Low levels of a potential that changes its power, bounded by tangent power laws

In the continuum in three dimensions, H = −∇² + V(r) (ħ = 1, mass ½), with V(r) = 30r³/(1 + r). A level (n,ℓ) has n radial nodes and angular momentum ℓ. Bound (0,0), (0,1), (1,0), (0,2), (1,1), (2,0), (1,2), (2,1) and (1,3), with errors relative to each level's kinetic energy.

Bounds are rounded outwards (lower ones down, upper ones up). Errors and gaps come from the printed numbers.

Here V′ = 30r²(3 + 2r)/(1 + r)² is positive, and V″ = 60r(3 + 3r + r²)/(1 + r)³. If V is a convex function of h(r), each tangent c + a h lies below V and bounds every level from below, by min–max. Concavity gives upper bounds. Any contact radius t is valid. The tables round the best t, and give the tangent's a and c, the level in the potential a h, and the bound that results. Errors are measured from the middle of the node count's intervals, in the last table.

For h = r², rV″ − V′ = 30r²(3 + r)/(1 + r)³ is positive, so V is convex in h. Then a = 15t(3 + 2t)/(1 + t)² and c = −15t³/(1 + t)². The oscillator gives E ≥ c + M√a, with M = 4n + 2ℓ + 3. This is best where t³V′ = 30t⁵(3 + 2t)/(1 + t)² equals 0.5M².
level | M | t | a | c | level of a h | lower | error
(0,0) | 3 | 0.62 | 15.025 | −1.362 | 11.629 | 10.26 | 7.3%
(0,1) | 5 | 0.78 | 16.839 | −2.247 | 20.518 | 18.27 | 4.1%
(1,0) | 7 | 0.91 | 18.035 | −3.098 | 29.727 | 26.62 | 6.4%
(0,2) | 7 | 0.91 | 18.035 | −3.098 | 29.727 | 26.62 | 2.8%
(1,1) | 9 | 1.02 | 18.898 | −3.90 | 39.12 | 35.2 | 5.3%
(2,0) | 11 | 1.12 | 19.587 | −4.69 | 48.68 | 43.9 | 6.1%
(1,2) | 11 | 1.12 | 19.587 | −4.69 | 48.68 | 43.9 | 4.6%
(2,1) | 13 | 1.2 | 20.083 | −5.36 | 58.26 | 52.9 | 5.1%
(1,3) | 13 | 1.2 | 20.083 | −5.36 | 58.26 | 52.9 | 3.5%

For h = r³, rV″ − 2V′ = −60r³(2 + r)/(1 + r)³ is negative, so V is concave in h. Then a = 10(3 + 2t)/(1 + t)² and c = 10t⁴/(1 + t)². By scaling, E ≤ c + ε a^(2/5), where ε is a node-count bound for −∇² + r³.
level | ε | t | a | c | level of a h | upper | error
(0,0) | 3.4506 | 0.64 | 15.9131 | 0.624 | 10.438 | 11.07 | 6.2%
(0,1) | 6.1919 | 0.8 | 14.198 | 1.264 | 17.894 | 19.16 | 4.4%
(1,0) | 9.5221 | 0.93 | 13.047 | 2.01 | 26.60 | 28.7 | 7.2%
(0,2) | 9.1491 | 0.92 | 13.1293 | 1.943 | 25.626 | 27.57 | 3.5%
(1,1) | 12.759 | 1.04 | 12.21 | 2.81 | 34.71 | 37.6 | 6.7%
(2,0) | 16.37 | 1.15 | 11.466 | 3.78 | 43.43 | 47.3 | 7.6%
(1,2) | 16.098 | 1.14 | 11.529 | 3.69 | 42.80 | 46.5 | 5.9%
(2,1) | 19.918 | 1.24 | 10.922 | 4.71 | 51.83 | 56.6 | 7.3%
(1,3) | 19.536 | 1.23 | 10.98 | 4.60 | 50.94 | 55.6 | 5.6%

A validated node count gives the true levels. They are shown with the gap between the best bounds above, the uncertified kinetic energy and mean radius, and the local power 1 + rV″/V′ there:
level | E between | envelope gap | ⟨T⟩ | ⟨r⟩ | power
(0,0) | 10.696 and 10.697 | 13% | 6.01 | 0.566 | 2.55
(0,1) | 18.699 and 18.700 | 8.6% | 10.4 | 0.738 | 2.48
(1,0) | 27.600 and 27.601 | 14% | 15.3 | 0.807 | 2.46
(0,2) | 27.044 and 27.045 | 6.3% | 15.0 | 0.873 | 2.44
(1,1) | 36.25 and 36.26 | 12% | 20.0 | 0.927 | 2.42
(2,0) | 45.418 and 45.419 | 14% | 24.9 | 0.990 | 2.40
(1,2) | 45.042 and 45.043 | 11% | 24.7 | 1.03 | 2.39
(2,1) | 54.417 and 54.418 | 12% | 29.8 | 1.08 | 2.38
(1,3) | 53.945 and 53.946 | 9.1% | 29.6 | 1.13 | 2.37

Of the eight steps between these levels in order of energy, the envelopes prove (0,0) < (0,1), (0,1) < (0,2), (1,0) < (1,1), (1,1) < (1,2) and (2,0) < (1,3). Convexity in r² itself (Baumgartner–Grosse–Martin) puts (1,0) above (0,2), (2,0) above (1,2) and (2,1) above (1,3), in fact by 0.56, 0.38 and 0.47.